A donor in a parabolic well and a perpendicular magnetic field

The confinement has ω_z = 1, and B = 3 lies along z. In effective atomic units and without spin, H = ½(p + A)² + ½z² − 1/r, with A = (−1.5y, 1.5x, 0). Enclose E, the lowest level with L_z = m = −3 and even parity under z → −z, in the 3D continuum.

Bounds, including intermediate ones, are rounded outwards (lower ones down, upper ones up). Gaps and percentages come from the printed numbers.

In this sector H = H₀ − 1/r with H₀ = ½p² + 1.125ρ² + ½z² − 4.5, where ρ² = x² + y². Its transverse frequency is 1.5. Its spectrum in the sector starts at E₀ = 4·1.5 + 0.5·1 − 4.5 = 2.

Dropping the harmonic terms leaves the Coulomb level n = 4, so E ≥ −1/32 − 4.5. By the diamagnetic inequality, 0.255(p + A)² − 1/r ≥ −0.5/0.51. The rest of H is at least 1.0849, so E ≥ 0.1045. The tangent 1.125ρ² ≥ 4.4237 − 4.34875/ρ² turns |m| = 3 into 0.55 and n into 1.55, so dropping the well in z, E ≥ −0.2845. Giving 0.0475p² to the attraction puts its level n = 4 at −0.03125/0.095. Then H₀ − 0.0475p² starts at 6.5·√0.905 − 4.5 ≥ 1.6835. Together, E ≥ 1.3545. From above, the trial function r³ e^(−λr) with nℓ = 4f has ⟨H⟩ = 0.5λ² − 0.25λ − 4.5 + 23.75/λ², and λ = 2.7 gives E ≤ 1.7279.

To prove E ≥ ε, show that H − ε has no negative eigenvalue. For a share t of the kinetic energy, write H − ε = [t(p² + λ²)/2 − 1/r] + W. The bracket is diagonal in the Sturmians, which are Coulomb functions with the common exponent λ and ⟨1/r⟩ = 1. Its entries are tλn − 1, with n = radial nodes + ℓ + 1, so only the first few are negative. If W ≥ 0, then W ≥ WP(PWP)⁻¹PW for any projector P (Aronszajn), and with P on a few Sturmians that leaves a finite matrix. For one function φ, with w = ⟨s, Wφ⟩ on each Sturmian s, the determinant changes sign, so that one negative eigenvalue is lifted, if ⟨φ, Wφ⟩ + Σw²/(tλn − 1) < 0. Sturmians left out of a table have w = 0.

Take t = 0.0804, λ = 3 and ε = 1.3714. Then H₀ − 0.0402p² starts at 6.5·√0.9196 − 4.5 ≥ 1.7332. That is at least ε + tλ²/2 = 1.7332, so W ≥ 0. For the single Sturmian φ with nℓ = 4f,
  Wφ = [11.0352/r − 10.3714 + 1.125ρ² + ½z²]φ.
The table has each operator's element between s and φ at λ = 1. By scaling, w is their sum with the weights −10.3714/3 ≈ −3.45713, 1.125/3³ ≈ 0.0416667 and 0.5/3³ ≈ 0.0185185, plus 11.0352 for s = φ.
s (nℓ) | overlap | ρ² | z² | w | tλn − 1 | w²/(tλn − 1)
4f | 4 | 80 | 10 | 0.7252 | −0.0352 | −14.94
5f | −√2 | −60√2 | −15√2/2 | 1.157 | 0.206 | 6.498
6f | 0 | 40 | 5 | 1.759 | 0.4472 | 6.919
6h | 0 | −8√5 | 8√5 | −0.4141 | 0.4472 | 0.3834
7f | 0 | −4√30/3 | −√30/6 | −0.3212 | 0.6884 | 0.1499
7h | 0 | 4√15/3 | −4√15/3 | 0.1195 | 0.6884 | 0.02074
The last column and ⟨φ, Wφ⟩ = 0.7252 add up to −0.24 < 0. That lifts the bracket's only negative entry, so E ≥ 1.3714.

Now P takes all Sturmians with n ≤ N. The upper bound is Rayleigh–Ritz's in the same shells, with its own λ, and both are checked in interval arithmetic.
N | functions | λ | t | lower | upper | gap/binding | seconds, given λ
4 | 1 | 3 | 0.081 | 1.366 | 1.73 | 0.58 | 0.01
5 | 2 | 4 | 0.0556 | 1.371 | 1.50 | 0.21 | 0.01
6 | 4 | 3 | 0.08001 | 1.3743 | 1.416 | 0.067 | 0.01
8 | 9 | 3 | 0.07995 | 1.37497 | 1.3795 | 0.0073 | 0.01
10 | 16 | 4 | 0.05531 | 1.375205 | 1.37566 | 7.3e-4 | 0.02
13 | 30 | 6 | 0.02937 | 1.375176 | 1.3752529 | 1.2e-4 | 0.02
17 | 56 | 5 | 0.039 | 1.37524774 | 1.37524820 | 7.4e-7 | 0.01
λ and t are only roughly tuned in each row, so a row can do worse than an earlier bound. The binding energy obeys 0.62475180 ≤ E₀ − E ≤ 0.62475226, and relative gaps use its lower end. The earlier lower bounds fall short of the best upper one by 945% (free atom), 203% (diamagnetic inequality), 266% (tangent), 3.3% (shared kinetic energy) and 0.62% (one-function projection). For a host like CdTe (mass 0.1, permittivity 10) the energy unit is 27.2 meV, so this level lies about 17.0 meV below E₀ at 70.5 T.

Keeping only the lowest angular momenta, at N = 13 and the same λ, with t searched afresh:
max ℓ | its weight in ψ at N = 17 (uncertified) | lower | upper
3 | 0.9856 | 1.3727 | 1.408
5 | 0.0141 | 1.37517 | 1.3763
7 | 2.3e-4 | 1.375176 | 1.375278
9 | 3.6e-6 | 1.375176 | 1.3752534

The best Ritz function's moments (uncertified), with the first trial's in brackets, are ⟨1/r⟩ ≈ 0.634 (0.675), ⟨ρ²⟩ ≈ 2.55 (2.74) and ⟨z²⟩ ≈ 0.458 (0.343).

Other levels, bounded the same way:
sector | level | lower | upper | level − E ≥ | ≤
m = 0, even in z | 1 | 0.51985 | 0.51986 | −0.85540 | −0.85538
m = 0, odd in z | 1 | 2.14812 | 2.14814 | 0.77287 | 0.77290
m = −1, even in z | 1 | 1.07870 | 1.07873 | −0.29655 | −0.29651

Varying B:
B | E₀ | binding at least | at most
1.05 | 1.025 | 0.39397 | 0.39399
2.1 | 1.55 | 0.53576 | 0.53578
3 | 2 | 0.62475 | 0.62476
4.2 | 2.6 | 0.71971 | 0.71972